Classical Heisenberg spins on the Lieb lattice, with J₁ and J₃

The infinite Lieb lattice consists of the integer points (x, y) with no odd coordinate (type A) or one (type B), with metric R² = x² + y². Each site has a classical unit vector S in three dimensions, and H = Σ J Sᵢ·Sⱼ, counting each pair once, with couplings labelled by symmetry class.

class | R² | example | pairs per site
1 | 1 | (0,0) to (1,0), A–B | 4/3
3 | 4 | (0,0) to (2,0), A–A | 2/3

Bound the ground-state energy per site, E₀, for (J₁, J₃) = (12, 7), (6, 1), (−3, 1) and (3, 1).

Decimal bounds are rounded outwards (lower ones down, upper ones up). Gaps come from the printed bounds.

The Luttinger–Tisza method relaxes |S| = 1 on every site to ⟨|S|²⟩ = 1 on average. The energy is then a quadratic form in Fourier modes, so E₀ ≥ min λ(k), where λ is the lowest eigenvalue of Λ = ½ Σ J e^(ik·r), summed over the separations r from one sublattice to another. Here k·r = ux + vy, and the sublattices are those of (0,0), (0,1) and (1,0). The nonzero upper entries are
Λ₁₁ = J₃(cos 2u + cos 2v)
Λ₁₂ = J₁ cos v
Λ₁₃ = J₁ cos u

Symmetric points of the zone, with some exact eigenvalues, are:
k₁ = (0°, 0°): 0, and two more
k₂ = (90°, 0°): −J₁, 0, J₁
k₃ = (90°, 90°): −2J₃, 0 (×2)

For (12, 7), in terms of each class's mean C = ⟨Sᵢ·Sⱼ⟩, the energy per site is E = 16C₁ + (14/3)C₃ ≥ −62/3. A squared sum of the spins a, b, c, … of a cluster is never negative, and averaging it over the cluster's symmetry images constrains these means. Brackets give the classes of its pairs. Elaborate squares can do better than simple ones, but are listed only where they match the best bound from λ.
On the straight row a (0,0), b (1,0), c (2,0) [ab, bc in class 1; ac in 3], ⟨|a + 2b + c|²⟩ = 6 + 8C₁ + 2C₃, so L₁ = 3 + 4C₁ + C₃ ≥ 0.
On the sites of L₁, L₂ = ⟨|a + b + c|²⟩ = 3 + 4C₁ + 2C₃ ≥ 0. So E + 12 = (10/3)L₁ + (2/3)L₂ ≥ 0.
In floating point, λ = −11.3576, −12, −14 at the symmetric points. The least found is −14, at k₃. That is weaker than the bound so far. The eigenvector at (90°, 90°) would need |S|² = (3, 0, 0) on the sublattices.
Lyons and Kaplan fix ⟨|S|²⟩ on each type of site, so a shift of Λ’s diagonal that sums to zero costs unit spins nothing. Adding 52/21 on A and −26/21 on B lifts the least λ to −11.5238, at every k sampled. A grid of N steps along each reciprocal period misses at most B(2π/N)²/8, where B sums bounds on Λ's second derivatives in those phases. With B = 20, the grid N = 512 (refined only where needed, in interval arithmetic) has the least λ = −11.5238, and so proves E₀ ≥ −11.5242, in 4 s.
Coplanar spins at azimuth k·r + φ on the site at r (one φ for each sublattice), with k = (31°, 31°), φ = (0°, 180°, 180°), all at polar angle 90° (as whenever none is given), have C = (−0.85717, 0.46947) and E ≤ −11.5238. So −11.5242 ≤ E₀ ≤ −11.5238. Relative to the size of the upper bound, the gaps were 79% (bonds), 4.1% (squares) and 0.0035% (Lyons–Kaplan, all from the grid and rounding).

For (6, 1), E = 8C₁ + (2/3)C₃ ≥ −26/3. Better, E + 22/3 = (2/3)L₁ + (16/3)(1 + C₁) ≥ 0.
Here λ = −7.5440, −6, −2 at the symmetric points. The least found is −7.5440, at k₁. That is weaker than the bound so far. The eigenvector at (0°, 0°) would need |S|² = (1.32, 0.84, 0.84) on the sublattices.
Adding 8/3 on A and −4/3 on B lifts the least λ to −22/3, at k₁.
Collinear spins with k = (0°, 0°), φ = (0°, 180°, 180°) have C = (−1, 1) and E = −22/3. So E₀ = −22/3. The gaps were 18% (bonds) and 0 (squares).

For (−3, 1), E = −4C₁ + (2/3)C₃ ≥ −14/3.
On the sites of L₁, ⟨|a − 2b + c|²⟩ = 6 − 8C₁ + 2C₃, so L₃ = 3 − 4C₁ + C₃ ≥ 0. So E + 10/3 = (2/3)L₃ + (4/3)(1 − C₁) ≥ 0.
Here λ = −3.3589, −3, −2 at the symmetric points. The least found is −3.3589, at k₁. That is weaker than the bound so far. The eigenvector at (0°, 0°) would need |S|² = (1.16, 0.92, 0.92) on the sublattices.
Adding 2/3 on A and −1/3 on B lifts the least λ to −10/3, at k₁.
Collinear spins with k = (0°, 0°), φ = (0°, 0°, 0°) have C = (1, 1) and E = −10/3. So E₀ = −10/3. The gaps were 40% (bonds) and 0 (squares).

For (3, 1), E = 4C₁ + (2/3)C₃ ≥ −14/3. Better, E + 10/3 = (2/3)L₁ + (4/3)(1 + C₁) ≥ 0.
Here λ = −3.3589, −3, −2 at the symmetric points. The least found is −3.3589, at k₁. That is weaker than the bound so far. The eigenvector at (0°, 0°) would need |S|² = (1.16, 0.92, 0.92) on the sublattices.
Adding 2/3 on A and −1/3 on B lifts the least λ to −10/3, at k₁.
Collinear spins with k = (0°, 0°), φ = (0°, 180°, 180°) have C = (−1, 1) and E = −10/3. So E₀ = −10/3. The gaps were 40% (bonds) and 0 (squares).